Enclosing the natural occupation numbers of indene

Indene, C₉H₈, has the SMILES C1=Cc2ccccc2C1, whose order numbers its heavy atoms. Its heavy atoms are held planar, with these (x, y, z) in Å and their images under x → −x: C1 (0, 0.15, 2.40), C2 (0, 1.22, 1.58), C3 (0, 0.78, 0.18), C4 (0, 1.49, −1.02), C5 (0, 0.79, −2.23), C6 (0, −0.61, −2.23), C7 (0, −1.33, −1.03), C8 (0, −0.64, 0.17), C9 (0, −1.13, 1.60), H on C9 (0.88, −1.75, 1.82). The other hydrogens lie on the outer bisectors, with C–H = 1.09 Å. π means odd in x. Ĥ is the Coulomb Hamiltonian of 8 of its 10 valence π electrons (54 electrons in all are frozen) in 8 orbitals: π₂² π₃² π₄² π₅² of Hartree–Fock (RHF) in 6-31G, and the lowest 4 of the 5 virtual π combinations closest to the STO-3G space. Its rounded integrals define a finite-basis problem, not the continuum one. Energies are in mEh, with totals counted from E(RHF) = −345.336 Eh. The Fock levels are π₂ −490, π₃ −398 (33% on C2), π₄ −326 (25% each on C5 and C7), π₅ −290 (24% on C1), π₆ 195 (25% on C1), π₇ 238, π₈ 321 (32% on C2) and π₉ 475 (22% on C3). Percentages are uncertified weights of orbitals on atoms and, below, of vectors in excitations i → a of the RHF determinant (only the largest are listed).

ψ is the lowest of 1764 ¹A′ states (in Cs), and n₁ ≥ … ≥ n₈ are the eigenvalues of its spin-summed one-electron density matrix. Given sharp floors L under its energy and β under the next level, bound them from the energies E and occupations of trial states φ: the normalized Møller–Plesset wavefunctions through a given order. Bounds are rounded outwards. Widths are taken from the printed bounds; other table entries, intermediate steps and diagnostics use unrounded values.

As an exception, sums of occupations come from their rounded bounds. The margin (±) from Weyl's inequality is rounded up.

The second ¹A′ level (34% π₄ → π₆), rounded down, is β = 143. A verified Cholesky factorization of Ĥ − β plus a rank-one term proves that only ψ lies below it (this step needs the whole matrix, and is not timed below). A converged Temple bound gives L ≈ −87.556. By Eckart, the angle between φ and ψ has sin²θ ≤ (E − L)/(β − L). Half of any orbital's occupation is a probability, sin²α, and no measurement separates two states by more than their angle, so α moves by at most θ. By min–max this holds for each n_k.

Order 3 lies 1.9541 above L, so θ ≤ arcsin √(1.9541/230.556) ≈ 0.09220. Its n₅ = 0.0687 has α = 0.1865, so ψ's lies between 2 sin²(0.1865 − θ) and 2 sin²(0.1865 + θ), in [0.017, 0.152]. Its n₄ = 1.9317 has α = 1.3850, so ψ's lies between 2 sin²(1.3850 − θ) and 2 sin²(1.3850 + θ), in [1.849, 1.983]. Weyl's inequality with the trace distance gives only n₅ = 0.0687 ± 0.185, which does not even prove it positive. The last column divides by the uncertified true n₅ = 0.0906.
φ | dimension | ms to find φ | E − L | θ ≤ | true θ (uncertified) | n₄ of φ | of ψ | n₅ of φ | of ψ | width/n₅
RHF | 1 | <0.1 | 87.6 | 0.664 | 0.35 | 2 | [1.240, 2] | 0 | [0, 0.760] | 8.4
order 1 | 153 | 3 | 19.7 | 0.297 | 0.18 | 1.9719 | [1.674, 2] | 0.0281 | [0, 0.326] | 3.6
order 2 | 1195 | 5 | 6.04 | 0.163 | 0.10 | 1.9476 | [1.795, 2] | 0.0526 | [0, 0.205] | 2.3
order 3 | 1747 | 7 | 1.95 | 0.0922 | 0.056 | 1.9317 | [1.849, 1.983] | 0.0687 | [0.017, 0.152] | 1.5
order 4 | 1764 | 9 | 0.625 | 0.0521 | 0.031 | 1.9221 | [1.876, 1.958] | 0.0785 | [0.043, 0.124] | 0.89
order 6 | 1764 | 13 | 0.0562 | 0.0157 | 0.0086 | 1.9132 | [1.900, 1.926] | 0.0875 | [0.075, 0.101] | 0.29
order 8 | 1764 | 15 | 0.00405 | 0.00419 | 0.0022 | 1.9107 | [1.9072, 1.9142] | 0.0900 | [0.0866, 0.0936] | 0.077

With order 8's θ ≤ 0.00419:
occupation | φ's natural orbital | in φ | α | in ψ
n₁ | 97% π₂ | 1.9719 | 1.4520 | [1.9698, 1.9739]
n₂ | 98% π₃ | 1.9431 | 1.4013 | [1.9403, 1.9459]
n₃ | 97% π₄ | 1.9239 | 1.3744 | [1.9206, 1.9271]
n₄ | 99% π₅ | 1.9107 | 1.3579 | [1.9072, 1.9142]
n₅ | 95% π₆ | 0.0900 | 0.2138 | [0.0866, 0.0936]
n₆ | 94% π₇ | 0.0766 | 0.1970 | [0.0734, 0.0799]
n₇ | 97% π₈ | 0.0559 | 0.1679 | [0.0531, 0.0587]
n₈ | 98% π₉ | 0.0278 | 0.1182 | [0.0258, 0.0299]

The weak occupations, from n₅ on, add up to [0.238, 0.263], while 8 less the others gives [0.238, 0.263]. Between 0.02 and 1.98, a common rule for choosing active orbitals, lie n₁ to n₈, and provably no others. Lowering L by 0.1 would widen n₅ to [0.073, 0.109], by 1 to [0.043, 0.153] and by 10 to [0.0001, 0.3314].